Beyond T2 with three-electron density matrices: the H₆²⁺ zigzag at 2 Å, (4e, 6o)

The 6 protons lie in order along a strip of equilateral triangles with the side 2 Å. H is the Coulomb Hamiltonian of 4 electrons in all 6 orbitals of STO-6G, taken as natural orbitals of the lowest ¹Ag. This finite model is defined by its integrals in double precision, and its lower bounds say nothing about the continuum.

Orbitals (C2h labels; main atomic weights):
1 (ag): σ; H3/H4 1s 53%, H2/H5 1s 33%
2 (bu): σ; H1/H6 1s 40%, H2/H5 1s 36%
3 (bu): σ*; H3/H4 1s 56%, H2/H5 1s 44%
4 (ag): σ*; H3/H4 1s 47%, H2/H5 1s 41%
5 (ag): σ*; H1/H6 1s 74%, H2/H5 1s 26%
6 (bu): σ*; H1/H6 1s 60%, H3/H4 1s 20%

The determinant Φ with occupations |220000⟩ lies at −1.7616 hartree. E is H's lowest singlet eigenvalue, in millihartree (mEh) from there, and −E will be called the correlation energy. How much of the gap that the two-electron conditions leave do the four three-electron conditions close, and which of them matter?

Energy bounds are rounded outwards (lower ones down, upper ones up). The gaps and percentages that follow come from the printed numbers, and are rounded up where marked ≤.

⟨H⟩ is linear in the one- and two-electron density matrices (the moments), so its minimum under conditions that every state obeys is a lower bound, here certified in interval arithmetic. The minimizing moments are called the optimum. With annihilators a, occupations n = a†a and their total N, ⟨B†B⟩ ≥ 0 for any linear combination B of monomials aa (D), a†a† (Q) or a†a (G). For aaa (T1) or a†aa (T2), the three-electron terms cancel in ⟨B†B + BB†⟩ ≥ 0. The moments are spin-invariant, and obey the sum rules ⟨X(N − 4)⟩ = ⟨XS_z⟩ = 0 for X = 1 or a†a.

Full CI (57 ¹Ag functions) gives a state Ψ with the leading weights |220000⟩ 0.722, |111100⟩ 0.081, |022000⟩ 0.033, |200200⟩ 0.027, |202000⟩ 0.025, |200020⟩ 0.022. Ψ proves E ≤ −192.1195 and is numerically exact, so a lower bound's gap to that is its own slack. With two-electron moments alone:
conditions | E ≥ | gap | gap over −E | seconds
DQG | −202.62 | 10.5005 | 5.5% | 0.1
DQG+T1 | −199.61 | 7.4905 | 3.9% | 0.2
DQG+T1+T2 | −192.662 | 0.5425 | 0.28% | 1.0

T1 and T2 each ask only that a sum of two squares be positive. With three-electron moments as further unknowns, each square can be held positive alone: ⟨B†B⟩ ≥ 0 for B of type aaa (D3) and a†a†a† (Q3), which add up to T1, and a†aa (E3) and a†a†a (F3), which add up to T2. The sum rules, now also with X = a†a†aa, tie the 4 electron triples to the 6 pairs. The unknowns grow from 201 to 1,571, and the new conditions are matrices of these sizes, by spatial symmetry.
operators | ag | bu
D3, Q3, spin 1/2 | 35 | 35
D3, Q3, spin 3/2 | 10 | 10
E3, F3, spin 1/2 | 108 | 108
E3, F3, spin 3/2 | 45 | 45

Each line below adds some of them to DQG+T1+T2. An eigenvalue is the least value of a condition's mean square over B with coefficients of norm 1, and the last column has those below −10⁻⁵ of the conditions left out, at the optimum found. That optimum is uncertified. Its three-electron moments do not enter ⟨H⟩ and need not be unique, so one violated inequality can sometimes be mended at no cost, even where the whole condition cannot.
added | E ≥ | gap over −E | share of the DQG+T1+T2 gap closed | seconds | eigenvalues
D3 and Q3 | −192.443 | 0.17% | 40% | 7.6 | E3 −0.0036, F3 −0.0031
E3 | −192.1196 | ≤ 0.000053% | 99.98% | 5.7 | –
F3 | −192.630 | 0.27% | 5.9% | 6.7 | D3 −0.0046, E3 −0.0063
E3 and F3 | −192.1196 | ≤ 0.000053% | 99.98% | 6.7 | –
all four | −192.1196 | ≤ 0.000053% | 99.98% | 7.0 | –

With D3 and Q3, the optimum violates E3, for example on orbitals 1, 2 [σ] and 4 [σ*]. Take B₁ = a†₄↓a₂↑a₁↑, B₂ = a†₂↓a₄↑a₁↑ and B₃ = a†₁↓a₄↑a₂↑.
rounded mean of | Ψ | optimum
B₁†B₁ = n₁↑n₂↑(1−n₄↓) = n₁↑n₂↑ − n₁↑n₂↑n₄↓ | 0.7232 | 0.7218
B₂†B₂ = n₁↑(1−n₂↓)n₄↑ | 0.0288 | 0.0286
B₃†B₃ = (1−n₁↓)n₂↑n₄↑ | 0.0137 | 0.0136
B₁†B₂ = −n₁↑a†₂↑a†₂↓a₄↓a₄↑ | 0.1407 | 0.1405
B₁†B₃ = n₂↑a†₁↑a†₁↓a₄↓a₄↑ | −0.0979 | −0.0978
B₂†B₃ = −n₄↑a†₁↑a†₁↓a₂↓a₂↑ | −0.0185 | −0.0175
For B = 2B₁ − 5B₂ + 7B₃, the last column gives ⟨B†B⟩ = 4×0.7218 + 25×0.0286 + 49×0.0136 − 20×0.1405 − 28×0.0978 + 70×0.0175 = −0.0548, against 0.0239 in Ψ. T2 lets this pass, because the optimum's ⟨BB†⟩ is about 5.5, which makes up for it. Imposing this 3×3 block alone gives E ≥ −192.438, closing 1.5% of the gap of that rung.

With F3, the optimum violates E3, for example on orbitals 3, 4, 5, 6 [σ*]. Take B₁ = a†₆↓a₅↑a₃↑ and B₂ = a†₆↓a₆↑a₄↑.
rounded mean of | Ψ | optimum
B₁†B₁ = n₃↑n₅↑(1−n₆↓) = n₃↑n₅↑ − n₃↑n₅↑n₆↓ | 0.00357 | 0.00382
B₂†B₂ = n₄↑n₆↑(1−n₆↓) | 0.00193 | 0.00189
B₁†B₂ = (1−n₆↓)a†₃↑a†₅↑a₆↑a₄↑ | 0.00211 | 0.00316
In the last column the cross term's size exceeds the Cauchy–Schwarz limit √(0.00382×0.00189) = 0.00269. For B = B₁ − B₂, ⟨B†B⟩ = 0.00382 + 0.00189 − 2×0.00316 = −0.00061, against 0.00128 in Ψ. T2 lets this pass, because the optimum's ⟨BB†⟩ is about 0.031, which makes up for it. Imposing this 2×2 block alone gains next to nothing.

The optima can be compared with Ψ. In this selection, n with no arrow counts both spins, and S is an orbital's spin.
rounded mean of | Ψ | all four | DQG+T1+T2 | DQG
n₁ | 1.737 | 1.737 | 1.735 | 1.732
n₂ | 1.669 | 1.669 | 1.665 | 1.622
n₃ | 0.242 | 0.242 | 0.245 | 0.263
n₄ | 0.200 | 0.200 | 0.199 | 0.200
n₅ | 0.092 | 0.092 | 0.095 | 0.106
n₆ | 0.060 | 0.060 | 0.062 | 0.077
a†₃↑a†₃↓a₁↓a₁↑ | −0.179 | −0.179 | −0.181 | −0.202
a†₄↑a†₄↓a₂↓a₂↑ | −0.162 | −0.162 | −0.160 | −0.168
a†₃↑a†₃↓a₂↓a₂↑ | −0.150 | −0.150 | −0.149 | −0.130
S₁·S₂ | −0.083 | −0.083 | −0.083 | −0.046
S₃·S₄ | −0.063 | −0.063 | −0.063 | −0.046

So −192.1196 ≤ E ≤ −192.1195. The three-electron conditions close the gap to 0.0001 mEh, for 7.0 times the run time.